Bounds on ground-state correlations in the t–J model on a chain with four-rings and five sites per cell at n = 1/2

Spin-½ electrons move on an infinite one-dimensional lattice with sites A, B, C, D and E in each cell, and the operators c are projected so that no site is doubly occupied. Each cell's bonds, with the far end's cell offset in brackets, are of two types:
  α: A–C, B–C, E–A(1), E–B(1)
  β: A–D, B–D, D–E, D–C(1)
Coordination numbers are 3 for A, B, C and E, and 4 for D.

  H = Σ_bonds [−t T_ij + J(S_i·S_j − (1/4) n_i n_j)],

with T_ij = Σ_σ (c†_iσ c_jσ + h.c.), n_i = n_i↑ + n_i↓ and S_i the spin at i. Here t = 1 and J = 0.2. There are n = 1/2 electrons per site, or 5/2 per cell, and e is the ground-state energy per site. What can be proved about ⟨n(A0) n(D0)⟩ and ⟨S(A0)·S(C0)⟩ and about other local means, in any ground state averaged over the translations and point symmetries of H? Sites are named by position, so B1 is site B of cell 1.

Bounds and proved ranges are rounded outwards (lower ends down, upper ends up), and a tiny safety margin can shift even round values. Percentages and ratios come from the printed numbers.

Averaging also over spin rotations changes none of the means bounded here. The state's expectation values (moments) have the given density, and obey four more kinds of constraint. Minimizing and maximizing a mean over all symmetric moments that do so is a semidefinite program, whose dual certifies the range.

Positivity: ⟨O†O⟩ ≥ 0 for every O on one bond, and for all linear combinations of the following. Operators are taken from windows: those of radius 0 to 6, counted in bonds, around the site A0 hold 1, 4, 8, 12, 15, 18 and 22 sites. The largest supplies c_i. That of radius 2 supplies S_i; n_i; c†_i c_j; c_i c_j; ñ_i c_j; S_i c_j; S_i S_j; S_i c_l. Here a pair i, j is a bond; l is two bonds from i; ñ_i = n_i − 2/3. Adjoints and all spin components are included. Positivity is also imposed for all O on the sites D0 E0 A1 B1 C1. These involve 728 moments and give e ≥ −0.8858.

Energy: a ground state lies below every trial state. Uncorrelated sites, filled at random, have energy −0.02. A Fermi sea with one fixed spin direction on each site (a net spin of 0.25 per site) gives e ≤ −0.6196. Matrix-product states of bond dimension 16, 40 and 100 give e ≤ −0.8594, −0.8625 and −0.8631. So the moments' energy is held below −0.8631.

Stationarity: ⟨[H, O]⟩ = 0 for every number-conserving O. A search among O of low degree gave 18 independent equations with no new moments, raising the bound to −0.8852. An example follows. We write S_ij = ½ c†_i σ c_j + h.c. (σ being the Pauli matrices).
O = Σ_σ c†_iσ c_jσ − h.c., with i = D0, j = A0, gives after merging equivalent terms
  −2⟨n(A0)⟩ + 2⟨n(D0)⟩ − ⟨T(A0,B0)⟩ − 2⟨T(A0,E0)⟩ + 2⟨T(C0,D0)⟩ − 0.05⟨n(A0) T(B0,D0)⟩ + 0.5⟨n(D0) T(A0,B0)⟩ + 0.2⟨S(A0)·S(B0,D0)⟩ − 2⟨S(D0)·S(A0,B0)⟩ − ⟨n(A0) T(C0,D0)⟩ + 0.1⟨n(C0) T(A0,D0)⟩ + 4⟨S(A0)·S(C0,D0)⟩ − 0.4⟨S(C0)·S(A0,D0)⟩ − 0.1⟨n(A0) T(D0,E0)⟩ + ⟨n(D0) T(A0,E0)⟩ + 0.4⟨S(A0)·S(D0,E0)⟩ − 4⟨S(D0)·S(A0,E0)⟩ = 0.
Without stationarity, the moments found at the lowest and highest ⟨n(A0) n(D0)⟩ make it −0.48 and 0.56.

Stability: the state is a ground state of H − μN for some chemical potential μ, so ⟨O†[H − μN, O]⟩ ≥ 0. This is imposed for linear combinations of one-site operators from the window of radius 2. Since μ is unknown, they have to conserve N. For Hermitian O it is the sum rule ⟨[O, [H, O]]⟩ ≥ 0:
  O = n(A0) gives 2⟨T(A0,C0)⟩ + ⟨T(A0,D0)⟩ ≥ 0;
  O = Sᶻ(A0) gives 0.5⟨T(A0,C0)⟩ − (4/15)⟨S(A0)·S(C0)⟩ + 0.25⟨T(A0,D0)⟩ − (2/15)⟨S(A0)·S(D0)⟩ ≥ 0.

The table has the proved ranges as constraints are added, and then as some are weakened again.
constraints | ⟨n(A0) n(D0)⟩ | ⟨S(A0)·S(C0)⟩ | seconds
single bonds and energy | 0.000 to 0.501 | −0.381 to 0.116 | <0.1
positivity and energy | 0.146 to 0.290 | −0.105 to −0.020 | 5
+ stationarity | 0.171 to 0.264 | −0.102 to −0.026 | 5
+ stability | 0.171 to 0.264 | −0.102 to −0.026 | 5
all four, with the mean-field ceiling −0.6196 | 0.043 to 0.390 | −0.200 to 0.084 | 4
no energy ceiling | 0.000 to 0.501 | −0.268 to 0.133 | 3
no energy ceiling and no stability | 0.000 to 0.501 | −0.268 to 0.138 | 3
For ⟨n(A0) n(D0)⟩, stationarity narrows the range by 35%. With no ceiling it is 5.4 times as wide. For ⟨S(A0)·S(C0)⟩, stationarity narrows the range by 11%. With no ceiling it is 5.3 times as wide.

With all constraints, the proved ranges are these, beside uncertified values.
mean | bonds apart | proved range | best trial state | mean field
⟨n(D0)⟩ | 0 | 0.485 to 0.627 | 0.559 | 0.500
⟨n(A0)⟩ | 0 | 0.468 to 0.504 | 0.485 | 0.500
⟨T(A0,C0)⟩ | 1 | 0.519 to 0.614 | 0.572 | 0.358
⟨T(A0,D0)⟩ | 1 | 0.424 to 0.516 | 0.466 | 0.416
⟨T(A0,E0)⟩ | 2 | −0.064 to 0.167 | 0.061 | 0.000
⟨T(A0,B0)⟩ | 2 | 0.330 to 0.570 | 0.518 | 0.000
⟨T(C0,D0)⟩ | 2 | 0.026 to 0.213 | 0.091 | 0.000
⟨S(A0)·S(C0)⟩ | 1 | −0.102 to −0.026 | −0.060 | 0.054
⟨S(A0)·S(D0)⟩ | 1 | −0.096 to −0.007 | −0.048 | 0.052
⟨S(A0)·S(B0)⟩ | 2 | −0.193 to −0.081 | −0.170 | 0.063
⟨S(C0)·S(D0)⟩ | 2 | −0.074 to 0.021 | −0.007 | 0.063
⟨n(A0) n(D0)⟩ | 1 | 0.171 to 0.264 | 0.224 | 0.207
⟨n(A0) n(C0)⟩ | 1 | 0.129 to 0.207 | 0.160 | 0.218
⟨n(A0) n(B0)⟩ | 2 | 0.194 to 0.266 | 0.226 | 0.250
⟨n(C0) n(D0)⟩ | 2 | 0.206 to 0.308 | 0.269 | 0.250
⟨n(A0) n(E0)⟩ | 2 | 0.171 to 0.305 | 0.233 | 0.250

The sign of the spin correlation is antiferromagnetic for ⟨S(A0)·S(C0)⟩, ⟨S(A0)·S(D0)⟩ and ⟨S(A0)·S(B0)⟩, and left open for ⟨S(C0)·S(D0)⟩. The ranges prove, for instance, ⟨T(A0,C0)⟩ > ⟨T(A0,D0)⟩, ⟨T(A0,B0)⟩ > ⟨T(C0,D0)⟩ and ⟨S(C0)·S(D0)⟩ > ⟨S(A0)·S(B0)⟩. They exclude the mean-field value of 9 of these means. The energy itself is known to 2.6% of the 0.8431 gained over the uncorrelated sites: −0.8852 ≤ e ≤ −0.8631.